Stretching zero-point energy of the cyclopropyl radical

Consider the 5 bonds to hydrogen of the cyclopropyl radical (SMILES [CH]1CC1), leaving out all other motion: 1 is C–H (1.091 Å, a = 1.93 Å⁻¹); 2 and 3 are C–H (1.098 Å, a = 1.96 Å⁻¹); 4 and 5 are C–H (1.098 Å, a = 1.96 Å⁻¹). With Δrᵢ a bond's extension and aᵢ its Morse parameter, let xᵢ = aᵢΔrᵢ ∈ ℝ, pᵢ = −i∂/∂xᵢ and yᵢ = 1 − exp(−xᵢ). Wilson's kinetic matrix and B3LYP/def2-SVP force constants, rounded and without couplings under 0.4%, give symmetric matrices g and f. In cm⁻¹, H = p·gp + y·fy, with

p·gp = 67.5p₁² + 69.7(p₂² + p₃² + p₄² + p₅²) − 4.3(p₂p₄ + p₃p₅),
y·fy = 38300y₁² + 35100(y₂² + y₃² + y₄² + y₅²) + 460(y₂y₄ + y₃y₅).

Bound its lowest eigenvalue E. All claims are about this model, not about experiment.

Bounds, including any figure marked "at least", are rounded outwards (lower ones down, upper ones up); within lower bounds, ε and d·η/2 are rounded up, and the bonds' energies down, while the full N is shrunk slightly. The percentages below come from the printed numbers.

Uncoupled, each bond would be a Morse oscillator with energy √(gᵢᵢfᵢᵢ) − gᵢᵢ/4, in all 1590.9963 + 2·1546.6946 + 2·1546.6946 = 7777.7747. Since |2gᵢⱼpᵢpⱼ| ≤ ε(gᵢᵢpᵢ² + gⱼⱼpⱼ²) for ε = |gᵢⱼ|/√(gᵢᵢgⱼⱼ), and likewise for f, paying for the cross terms leaves the shares (1, 0.969, 0.969, 0.969, 0.969) of the gᵢᵢ and (1, 0.993, 0.993, 0.993, 0.993) of the fᵢᵢ. So E ≥ 1590.99 + 2·1517.4 + 2·1517.4 = 7660.59, and with one quantum in bond 2 the next level is at least 10594.08.

Completing a square with any vector field F(x) gives p·gp ≥ div F − F·g⁻¹F. Take F = N(y − η) for a matrix N with diagonal d, so that div F = Σdᵢ(1 − yᵢ), and put η = f⁻¹d/2. What remains is a quadratic form, and

E ≥ tr N − d·η/2 whenever f − Nᵀg⁻¹N ⪰ 0.

For N = diag(1607.8, 1544.8, 1544.8, 1544.8, 1544.8) that matrix has the pivots 3.39, 829, 829, 3.98, 3.98, and E ≥ 7787 − 84.42. The choice N = √(gf) makes the matrix vanish. Its trace is half the sum of the harmonic frequencies 3089.7, 3089.7, 3165.7, 3165.7, 3215.7, which before their rounding is at least 7863.2553. It has d = (1607.87, 1563.85, 1563.85, 1563.85, 1563.85) and η = (0.0210, 0.0221, 0.0221, 0.0221, 0.0221), whose unrounded values give d·η/2 ≤ 86.0971. A rounded version that passes the test exactly is N = [1607.87, 0, 0, 0, 0; 0, 1563.84, 0, −19, 0; 0, 0, 1563.84, 0, −19; 0, −19, 0, 1563.84, 0; 0, 0, −19, 0, 1563.84], which gives 7777.133.

From above, take the product of exp(−bᵢ(1 − mᵢ)xᵢ + bᵢyᵢ), with b = (23.82, 22.44, 22.44, 22.44, 22.44) and means ⟨y⟩ = m = (0.021, 0.0221, 0.0221, 0.0221, 0.0221). Its energy is 3846.05 (kinetic) + 3846.27 (variances) + 85.91 (m·fm). Ritz's method multiplies it by polynomials in y. Each distance below is to the best opposite bound, 7777.166531 or 7777.166532, relative to the anharmonic correction 86.0971.

method | bound | distance | time
N diagonal | ≥ 7702.58 | 87% | 30 ms
N on bonds that meet (9 entries) | ≥ 7777.1582 | 0.0097% | 20 ms
N full (25 entries) | ≥ 7777.1582 | 0.0097% | 5 ms
degree 0 (1 function) | ≤ 7778.3 | 1.3% | 40 ms
degree 2 (21 functions) | ≤ 7777.183 | 0.019% | 30 ms
degree 4 (126 functions) | ≤ 7777.166548 | 2.0×10⁻⁵% | 40 ms
degree 6 (462 functions) | ≤ 7777.166532 | 1.2×10⁻⁶% | 60 ms

Temple's inequality, with the variance 0.001281 at degree 6 and the next level's bound 10594.08, gives E ≥ 7777.166531. That beats the full N. So 7777.166531 ≤ E ≤ 7777.166532 for the cyclopropyl radical, and the uncoupled value is too high by at least 0.60.

Forcing some entries of N to zero, and maximizing its trace again, shows what the 5 kinds of pair with the largest |NᵢⱼNⱼᵢ| are worth; the loss is the fall in the lower bound. Couplings are relative to the geometric mean of the diagonal, and the correlation of the y's is the Ritz state's.

pairs | bonds | in g | in f | correlation | loss
(2,4) (3,5) | C–H, C–H | −0.031 | 0.007 | −0.019 | 74
(1,2) (1,3) | C–H, C–H | 0 | 0 | 0.000 | <0.3
(1,4) (1,5) | C–H, C–H | 0 | 0 | 0.000 | <0.3
(2,3) | C–H, C–H | 0 | 0 | −2×10⁻¹¹ | <0.3
(2,5) (3,4) | C–H, C–H | 0 | 0 | −2×10⁻¹¹ | <0.3

For other masses, recalculate the full N, and the Ritz value at degree 6 with b and m adapted to the new g. A deuteron on bond 1 makes g₁₁ = 36.37 and 7357.3115 ≤ E ≤ 7357.3197. A deuteron on bond 2 makes g₂₂ = 37.6 and 7369.5801 ≤ E ≤ 7369.5893. A deuteron on bond 4 makes g₄₄ = 37.6 and 7369.5801 ≤ E ≤ 7369.5893. In this model deuterium therefore prefers bond 1 (C–H), by at least 12 cm⁻¹.

Gaps and ratios use the printed bounds unless stated. Intermediate decimals and uncertified values are each rounded from full precision. The final lower bound is from Temple's inequality. The rounded N that is printed proves less.